Sturmian bounds for H₈⁷⁺ as a centred hexagonal pyramid

Nucleus 1 (charge 1) is at (0,0,0); nuclei 2–7 (charge 1) are at height z = 0, 4 from the z axis, at azimuths 0°, 60°, …, 300°; nucleus 8 (charge 1) is at (0,0,4). They are held fixed. An electron in ℝ³, at distances r₁, …, r₈ from them, has H = −½Δ − 1/r₁ − … − 1/r₈ in atomic units. We enclose its ground energy E.

Bounds are rounded outwards (lower ones down, upper ones up), and the ratios Mv/v up for E's lower bound and down for its upper one. Gaps and percentages of −E come from the printed bounds.

The point group C₆v makes the sites within {2–7} equivalent. The table gives the distances Rᵢⱼ, the potential of the other charges Zⱼ, and ⟨H⟩ (rounded up) in each nucleus's own 1s orbital. Distances, overlaps and matrices are shown rounded, but used unrounded.
site | to 1 | to 2 | to 3 | to 4 | to 5 | to 6 | to 7 | to 8 | Σ Zⱼ/Rᵢⱼ | 1s energy
1 | 0 | 4 | 4 | 4 | 4 | 4 | 4 | 4 | 1.75 | −2.24
2 | 4 | 0 | 4 | 6.93 | 8 | 6.93 | 4 | 5.66 | 1.34 | −1.83
8 | 4 | 5.66 | 5.66 | 5.66 | 5.66 | 5.66 | 5.66 | 0 | 1.31 | −1.81
Site 1 gives E ≤ −2.24, and merging all 8 units of charge gives E ≥ −32.

In the inner product of −½Δ + k²/2, k/rᵢ = Σₙ Pᵢₙ/n, where Pᵢₙ projects on the n² Sturmians of shell n about site i (hydrogen orbitals, all with exponent k). So H ≥ −k²/2 exactly when K = Σ ZᵢPᵢₙ/n is at most k (Birman–Schwinger). Past shell N, replacing 1/n by 1/(N+1) raises K and gives a lower bound on E, while replacing it by 0 gives an upper bound. As Σₙ Pᵢₙ = 1, either leaves a finite matrix.

For N = 1, K ≤ 4 + ½Σ ZᵢPᵢ₁, and that sum's nonzero eigenvalues are those of Mᵢⱼ = S(Rᵢⱼ)Zⱼ, with the overlap S(R) = (1+kR)e^(−kR). For a positive v, the top one lies between the least and greatest (Mv)ᵢ/vᵢ (Collatz–Wielandt). At k = 4.6, S(4) = 2.0×10⁻⁷ and the rest are under 0.0005. With v = 1 the greatest ratio is 1.001. So K ≤ 4 + 1.001/2 ≤ 4.6, and E ≥ −10.58.
For the upper bound, K ≥ Σ ZᵢPᵢ₁. At k = 1.18, S(4) = 0.051, S(5.66) = 0.0097, S(6.93) = 0.0026 and S(8) = 0.00083. Here are M, with its columns summed over equivalent sites, and a v:
M | 1 | 2–7 | 8 | v | Mv/v
1 | 1 | 0.306 | 0.051 | 3 | 1.220
2 | 0.051 | 1.108 | 0.010 | 2 | 1.189
8 | 0.051 | 0.058 | 1 | 1 | 1.269
So K reaches 1.189 ≥ 1.18, and E ≤ −0.6962.

More shells, with k tuned, give these bounds in interval arithmetic. Only functions invariant under C₆v are needed, as the ground state is positive.
N | functions | tail 8/(N+1) | lower | upper | gap/(−E) | time
1 | 3 | 4 | −10.2 | −0.7 | 420% | 60 ms
2 | 10 | 8/3 | −5.56 | −0.93 | 205% | 50 ms
3 | 22 | 2 | −3.79 | −1.25 | 112% | 60 ms
4 | 40 | 8/5 | −2.90 | −1.57 | 59% | 40 ms
6 | 98 | 8/7 | −2.35 | −2.10 | 11% | 40 ms
8 | 198 | 8/9 | −2.290 | −2.231 | 2.6% | 0.1 s
12 | 562 | 8/13 | −2.270 | −2.254 | 0.71% | 0.4 s
16 | 1218 | 8/17 | −2.2661 | −2.2592 | 0.31% | 3.4 s
19 | 1950 | 2/5 | −2.2650 | −2.2607 | 0.19% | 8.6 s
From N = 12 to 19 the gap falls like N^−2.9. The upper bound passes site 1's −2.24 by N = 12. An uncertified Ritz calculation in 380 Gaussians gives −2.2632.

A cut only misprices the weight beyond it. Here, uncertified, are the N = 19 trial state's weights ⟨Pᵢₙ⟩ in percent, the Gaussians' ⟨1/rᵢ⟩ = −∂E/∂Zᵢ, and the same derivative of the N = 2 lower bound.
site | n=1 | 2 | 3 | 4 | 5 | 6 | 7 | n>7 | ⟨1/rᵢ⟩ | at N=2
1 | 53.5 | 30.9 | 10.2 | 3.4 | 1.2 | 0.3 | 0.2 | 0.3 | 0.953 | 1.83
2 | 0.5 | 1.5 | 5.5 | 15.6 | 27.8 | 26.9 | 12.7 | 9.5 | 0.254 | 1.35
8 | 0.5 | 1.5 | 5.9 | 17.6 | 31.0 | 27.0 | 8.3 | 8.2 | 0.260 | 1.16
So ⟨−½Δ⟩ ≈ −2.263 + 0.953 + 6×0.254 + 0.260 ≈ 0.47. Cutting only some sites from 12 shells to 2 drops the lower bound from −2.270 to −4.797 for {2–7} (112% of −E), −2.481 for {8} (9.3%) and −2.285 for {1} (0.66%).

Taking one nucleus away, with the others fixed, releases its repulsion less the rise in E:
removed | N | new E | repulsion lost | net energy released
1 | 16 | [−1.7264, −1.7165] | 1.75 | [1.201, 1.216]
2 | 9 | [−2.039, −2.003] | [1.3404, 1.3405] | [1.078, 1.119]
8 | 16 | [−2.0176, −2.0110] | [1.3106, 1.3107] | [1.056, 1.068]
Losing nucleus 1 provably releases most among these.